A conformal image of the disc, of degree 9 and with twofold symmetry

The region is the image of |z| < 1 under f = z + z³/3 + z⁵/5 + z⁷/7 + 2z⁹/27. Bound the lowest eigenvalue λ of the continuum −∇² with a hard wall.

Bounds are rounded outwards (lower ones down, upper ones up). Gaps and percentages come from the printed bounds.

Here f′ = 1 + z² + z⁴ + z⁶ + 2z⁸/3. As (1 − z²)f′ = 1 − z⁸/3 − 2z¹⁰/3 has a positive real part, f is close-to-convex and so one-to-one (Kaplan). Pulled back to the disc, with z = r exp(iθ), the problem is −∇²ψ = λ|f′|²ψ. The area is π(1 + 1/3 + 1/5 + 1/7 + 4/81) ≤ 1.72558π, so with j = 2.4048255…, Faber–Krahn gives λ ≥ j²/1.72558 ≥ 3.351. The trial state 1 − r² gives λ ≤ 1/(1/6 + 1/60 + 1/210 + 1/504 + 2/4455) ≤ 5.249. The torsion function solves −∇²w₁ = |f′|² term by term:

source | term of w₁ | ∫source×w₁/π
1 | (1 − r²)/4 | 0.159866
r⁴ | (1 − r⁶)/36 | 0.029080
r⁸ | (1 − r¹⁰)/100 | 0.012188
r¹² | (1 − r¹⁴)/196 | 0.006725
4r¹⁶/9 | (1 − r¹⁸)/729 | 0.001898
2r² × cos 2θ | (r² − r⁴)/6 × cos 2θ | 0.023655
2r⁶ × cos 2θ | (r² − r⁸)/30 × cos 2θ | 0.010101
2r¹⁰ × cos 2θ | (r² − r¹²)/70 × cos 2θ | 0.005633
4r¹⁴/3 × cos 2θ | (r² − r¹⁶)/189 × cos 2θ | 0.002401
2r⁴ × cos 4θ | (r⁴ − r⁶)/10 × cos 4θ | 0.005860
2r⁸ × cos 4θ | (r⁴ − r¹⁰)/42 × cos 4θ | 0.003247
4r¹²/3 × cos 4θ | (r⁴ − r¹⁴)/135 × cos 4θ | 0.001378
2r⁶ × cos 6θ | (r⁶ − r⁸)/14 × cos 6θ | 0.001805
4r¹⁰/3 × cos 6θ | (r⁶ − r¹²)/81 × cos 6θ | 0.000758
4r⁸/3 × cos 8θ | (r⁸ − r¹⁰)/27 × cos 8θ | 1/3645

The last column adds up to m₁ ≤ 0.26487. The disc with the same torsional rigidity πm₁ has a lower level (Kohler-Jobin), so λ ≥ j²/√(8m₁) ≥ 3.9728. Iterate −∇²wₙ₊₁ = |f′|²wₙ exactly, with mₙ = ∫|f′|²wₙ/π and m₀ = area/π. Then wₙ has the energy m₂ₙ₋₁/m₂ₙ, an upper bound, and the variance m₂ₙ₋₂/m₂ₙ − (m₂ₙ₋₁/m₂ₙ)². From below, Payne–Rayner's (∫ψ)² ≥ (4π/λ)∫ψ² gives λ²ⁿ⁺¹ ≥ 4/m₂ₙ, and Temple can use λ₂ ≥ 6.7, twice Faber–Krahn's bound (Krahn–Szegő).

n | m₂ₙ₋₁ | m₂ₙ | variance | Payne–Rayner | Temple | upper | Temple's gap/upper | time so far
1 | 0.264868 | 0.0537361 | 7.816 | 4.2066 | 0.515 | 4.9291 | 90% | 4 ms
2 | 0.0112769 | 0.00238566 | 0.18 | 4.4145 | 4.635 | 4.727 | 1.9% | 30 ms
3 | 0.000506014 | 0.000107435 | 0.022 | 4.4976 | 4.698 | 4.710 | 0.25% | 0.1 s

The best mixtures of the first two, three and four iterates put λ in [4.658, 4.716], [4.7049, 4.7070] and [4.706846, 4.706855]. Against the last upper bound, Faber–Krahn is 29% too low, and Kohler-Jobin 16%.